The vorticity at which a superconducting ring nucleates in a non-uniform field

The linearized Ginzburg–Landau operator H = (−i∇ − A)² + 4r² acts on the continuum ring 1/2 < r < 1, with ∂ψ/∂r = 0 at r = 1/2 and ∂ψ/∂r = 0 at r = 1. The field is B = −2 + 12r², in the hole too, plus a line of 2/3 flux quanta at the centre, so A_φ = (2/3)/r − r + 3r³. Which angular factor e^(imφ) has the lowest level E, and what is E?

Bounds, including those on the potential, are rounded outwards (lower ones down, upper ones up). Gaps come from the printed numbers.

The enclosed flux is Φ = 2/3 − r² + 3r⁴ quanta, and sector m has the potential (m − Φ)²/r² + 4r². Since 29/48 ≤ Φ ≤ 8/3, any m < 0 or m > 3 has a higher potential everywhere than the nearer of those two, and can't be lowest. Put r = 1/2 + ½x and call the radial function f(x). For f > 0 obeying the boundary conditions, a sector's lowest level lies within the range of Hf/f (Barta). When its numerator and denominator are expanded in x^j(1 − x)^(n − j), with n the larger degree, Hf/f is a weighted mean of the ratios of their coefficients. Numerical solutions suggest separating the sectors at 3.9.

The potential alone exceeds 4.1 for m = 3.

m = 1: Hf = [−(2304 + 4608x + 2304x²)f″ − (2304 + 2304x)f′ + (937 + 1848x + 2004x² + 1944x³ + 2862x⁴ + 3240x⁵ + 2052x⁶ + 648x⁷ + 81x⁸)f]/(576 + 1152x + 576x²), with f′(1) = 0 and f′(0) = 0.
  f = 8 − 2x² + x⁴, f′ = −4x + 4x³,
  Hf/f = (16712 + 42432x + 4942x² − 52656x³ − 17039x⁴ + 23880x⁵ + 12696x⁶ + 648x⁷ − 594x⁸ + 1944x⁹ + 1890x¹⁰ + 648x¹¹ + 81x¹²)/(4608 + 9216x + 3456x² − 2304x³ − 576x⁴ + 1152x⁵ + 576x⁶).
The ratios are 16712/4608 ≈ 3.63, 242976/64512 ≈ 3.77, 1574686/408960 ≈ 3.85, 6007164/1552896 ≈ 3.87, 15005167/3935808 ≈ 3.81, 25823456/7019136 ≈ 3.68, 31362952/9040320 ≈ 3.47, 27074336/8483328 ≈ 3.19, 16514320/5766336 ≈ 2.86, 6989440/2775168 ≈ 2.52, 1988992/900288 ≈ 2.21, 360960/177408 ≈ 2.03, 35584/16128 ≈ 2.21, all below 3.9.

m = 0: Hf = [−(2304 + 4608x + 2304x²)f″ − (2304 + 2304x)f′ + (1417 + 3000x + 6036x² + 5400x³ + 3726x⁴ + 3240x⁵ + 2052x⁶ + 648x⁷ + 81x⁸)f]/(576 + 1152x + 576x²).
  f = 5 − 3x² + 2x³, f′ = −6x + 6x²,
  Hf/f = (20909 + 28824x − 15543x² − 20638x³ + 6522x⁴ + 12072x⁵ + 9882x⁶ + 972x⁷ + 729x⁸ + 2160x⁹ + 1053x¹⁰ + 162x¹¹)/(2880 + 5760x + 1152x² − 2304x³ + 576x⁴ + 1152x⁵).
The ratios are 20909/2880 ≈ 7.26, 258823/37440 ≈ 6.91, 1422692/217152 ≈ 6.55, 4586540/742464 ≈ 6.18, 9640720/1665216 ≈ 5.79, 13887248/2577600 ≈ 5.39, 14028736/2817216 ≈ 4.98, 10009664/2181312 ≈ 4.59, 5020672/1177344 ≈ 4.26, 1736704/423936 ≈ 4.10, 392192/92160 ≈ 4.26, 47104/9216 ≈ 5.11, all above 3.9.

m = 2: Hf = [−(2304 + 4608x + 2304x²)f″ − (2304 + 2304x)f′ + (5065 + 696x − 2028x² − 1512x³ + 1998x⁴ + 3240x⁵ + 2052x⁶ + 648x⁷ + 81x⁸)f]/(576 + 1152x + 576x²).
  f = 9 + 5x² − 6x³ + 2x⁴, f′ = 10x − 18x² + 8x³,
  Hf/f = (22545 + 20088x + 113057x² − 45126x³ − 59932x⁴ + 35160x⁵ + 33474x⁶ + 7020x⁷ − 4455x⁸ − 2592x⁹ + 621x¹⁰ + 810x¹¹ + 162x¹²)/(5184 + 10368x + 8064x² + 2304x³ − 2880x⁴ − 1152x⁵ + 1152x⁶).
The ratios are 22545/5184 ≈ 4.35, 290628/72576 ≈ 4.00, 1821995/464256 ≈ 3.92, 7150184/1793664 ≈ 3.99, 19095794/4657536 ≈ 4.10, 35982688/8553600 ≈ 4.21, 48665120/11379456 ≈ 4.28, 47530816/11039616 ≈ 4.31, 33413024/7746624 ≈ 4.31, 16644352/3833856 ≈ 4.34, 5654528/1270656 ≈ 4.45, 1195008/253440 ≈ 4.72, 120832/23040 ≈ 5.24, all above 3.9.

So the ground state has m = 1. Polynomials fitted to flatten Hf/f about the numerical energies, checked exactly, for it and for m = 2, which lies about 1.34 higher:
degree | E ≥ | E ≤ | m = 2 level ≥ | ≤ | E's gap/splitting | seconds
3 | 2.5 | 4.3 | 3.4 | 6.7 | 1.3 | 0.01
4 | 2.86 | 3.30 | 4.31 | 4.51 | 0.33 | 0.01
6 | 3.061 | 3.074 | 4.384 | 4.423 | 0.0097 | 0.02
8 | 3.06683 | 3.06747 | 4.4021 | 4.4041 | 4.8e-4 | 0.02
11 | 3.0671470 | 3.0671490 | 4.403087 | 4.403109 | 1.5e-6 | 0.05

The candidate sectors' lowest levels are about 5.340 (m = 0), 3.067 (m = 1), 4.403 (m = 2) and 8.857 (m = 3).

The lowest sector as B is scaled, with the flux line fixed:
factor | m | lower | upper
0.3 | 1 | 2.6061 | 2.6062
0.55 | 1 | 2.6664 | 2.6665
0.85 | 1 | 2.8929 | 2.8930
1 | 1 | 3.0671 | 3.0672
1.1 | 1 | 3.2050 | 3.2051